Temple's inequality for a hindered plane rotor

(a) A plane rotor has H = −d²/dθ² + V with V = −(1/2) cos θ + (1/2) cos 2θ, on 2π-periodic functions and in units of its rotational constant. E₀ is its lowest energy among states odd in θ. Enclose E₀ from the mean and variance of H in simple states, with a proved bound on the next level.
(b) As in (a), with V = −cos θ + (1/2) cos 2θ.

Bounds are rounded outwards (lower ones down, upper ones up), and energy variances are rounded up. Gaps and percentages come from the rounded numbers as printed.

(a) Writing ψ = f(θ) sin θ turns H into −∇² + V on f, where ∇²f = f″ + 2f′ cot θ, with weight sin²θ, and V gains the constant 1. With c = cos θ ∈ [−1, 1] and the constant 1 included, V = c² − c/2 + 1/2.

Let E₁ be the next level in this sector. Without V, level n is n(n + 2). Since
  V − 7/16 = c² − c/2 + 1/16 = (c − 1/4)² ≥ 0
min–max gives E₁ ≥ 3 + 7/16 = 55/16.

If E₁ ≥ ρ, then (H − E₀)(H − ρ) ≥ 0, so a state of mean energy η < ρ and variance σ² gives Temple's bounds η − σ²/(ρ − η) ≤ E₀ ≤ η. Take ρ = 55/16.

For f = 1 + c/4, (H − 1)f = c³/4 + 7c²/8 + c/8 − 1/2. Averaging over the normalized measure, ⟨cⁿ⁺²⟩/⟨cⁿ⟩ = (n + 1)/(n + 4) and odd moments vanish, so ⟨c²⟩ = 1/4, ⟨c⁴⟩ = 1/8 and ⟨c⁶⟩ = 5/64. Then
  ‖f‖² = ⟨c²/16 + c/2 + 1⟩ = 1/64 + 1 = 65/64
  (f, (H − 1)f) = ⟨c⁴/16 + 15c³/32 + 29c²/32 − 1/2⟩ = 1/128 + 29/128 − 1/2 = −17/64
  ‖(H − 1)f‖² = ⟨c⁶/16 + 7c⁵/16 + 53c⁴/64 − c³/32 − 55c²/64 − c/8 + 1/4⟩ = 5/1024 + 53/512 − 55/256 + 1/4 = 147/1024
so η = 1 + (−17/64)/(65/64) = 48/65 and σ² = (147/1024)/(65/64) − (17/65)² < 0.073. Thus E₀ ≥ 48/65 − 0.073/(55/16 − 48/65) > 0.71141.

For f = 1 + 3c/20 − c²/10, (H − 1)f = −c⁴/10 + c³/5 + 7c²/40 − c/8 − 3/10. With ⟨c⁸⟩ = 7/128 as well,
  ‖f‖² = ⟨c⁴/100 − 3c³/100 − 71c²/400 + 3c/10 + 1⟩ = 1/800 − 71/1600 + 1 = 1531/1600
  (f, (H − 1)f) = ⟨c⁶/100 − 7c⁵/200 − 7c⁴/80 + 191c³/800 + 149c²/800 − 17c/100 − 3/10⟩ = 1/1280 − 7/640 + 149/3200 − 3/10 = −1687/6400
  ‖(H − 1)f‖² = ⟨c⁸/100 − c⁷/25 + c⁶/200 + 19c⁵/200 + 13c⁴/320 − 131c³/800 − 143c²/1600 + 3c/40 + 9/100⟩ = 7/12800 + 1/2560 + 13/2560 − 143/6400 + 9/100 = 943/12800
so η = 1 + (−1687/6400)/(1531/1600) = 4437/6124 and σ² = (943/12800)/(1531/1600) − (1687/6124)² < 0.00111. Thus E₀ ≥ 4437/6124 − 0.00111/(55/16 − 4437/6124) > 0.72411.

So 0.72411 ≤ E₀ ≤ 0.72453, a gap of 0.033% of the height above the bottom of the well (1.29). Numerically (uncertified) E₀ ≈ 0.724416. On the same scale the lower bounds 0.71141 and 0.72411 miss it by 1.0% and 0.024%, and the upper bounds 0.73847 and 0.72453 by 1.1% and 0.0088%. With the numerical E₁ ≈ 4.000 for ρ, the last state would give about 0.724188 (uncertified).

(b) With c = cos θ ∈ [−1, 1] and the constant 1 included, V = c² − c + 1/2.

Without V, level n is n(n + 2). Since
  V − 1/4 = c² − c + 1/4 = (c − 1/2)² ≥ 0
min–max gives E₁ ≥ 3 + 1/4.

Take ρ = 13/4.

For f = 1 + c/4, (H − 1)f = c³/4 + 3c²/4 − 3c/8 − 1/2. Averaging over the normalized measure, ⟨cⁿ⁺²⟩/⟨cⁿ⟩ = (n + 1)/(n + 4) and odd moments vanish, so ⟨c²⟩ = 1/4, ⟨c⁴⟩ = 1/8 and ⟨c⁶⟩ = 5/64. Then
  ‖f‖² = ⟨c²/16 + c/2 + 1⟩ = 1/64 + 1 = 65/64
  (f, (H − 1)f) = ⟨c⁴/16 + 7c³/16 + 21c²/32 − c/2 − 1/2⟩ = 1/128 + 21/128 − 1/2 = −21/64
  ‖(H − 1)f‖² = ⟨c⁶/16 + 3c⁵/8 + 3c⁴/8 − 13c³/16 − 39c²/64 + 3c/8 + 1/4⟩ = 5/1024 + 3/64 − 39/256 + 1/4 = 153/1024
so η = 1 + (−21/64)/(65/64) = 44/65 and σ² = (153/1024)/(65/64) − (21/65)² < 0.0428. Thus E₀ ≥ 44/65 − 0.0428/(13/4 − 44/65) > 0.66028.

For f = 1 + 7c/24 − c²/12, (H − 1)f = −c⁴/12 + 3c³/8 + c²/12 − 13c/48 − 1/3. With ⟨c⁸⟩ = 7/128 as well,
  ‖f‖² = ⟨c⁴/144 − 7c³/144 − 47c²/576 + 7c/12 + 1⟩ = 1/1152 − 47/2304 + 1 = 251/256
  (f, (H − 1)f) = ⟨c⁶/144 − c⁵/18 + 11c⁴/576 + 27c³/64 + 37c²/1152 − 53c/144 − 1/3⟩ = 5/9216 + 11/4608 + 37/4608 − 1/3 = −2971/9216
  ‖(H − 1)f‖² = ⟨c⁸/144 − c⁷/16 + 73c⁶/576 + 31c⁵/288 − 9c⁴/64 − 85c³/288 + 41c²/2304 + 13c/72 + 1/9⟩ = 7/18432 + 365/36864 − 9/512 + 41/9216 + 1/9 = 3991/36864
so η = 1 + (−2971/9216)/(251/256) = 6065/9036 and σ² = (3991/36864)/(251/256) − (2971/9036)² < 0.00232. Thus E₀ ≥ 6065/9036 − 0.00232/(13/4 − 6065/9036) > 0.67030.

So 0.67030 ≤ E₀ ≤ 0.67121, a gap of 0.064% of the height above the bottom of the well (1.42). Numerically (uncertified) E₀ ≈ 0.671048. On the same scale the lower bounds 0.66028 and 0.67030 miss it by 0.76% and 0.053%, and the upper bounds 0.67693 and 0.67121 by 0.41% and 0.011%. With the numerical E₁ ≈ 4.015 for ρ, the last state would give about 0.670510 (uncertified).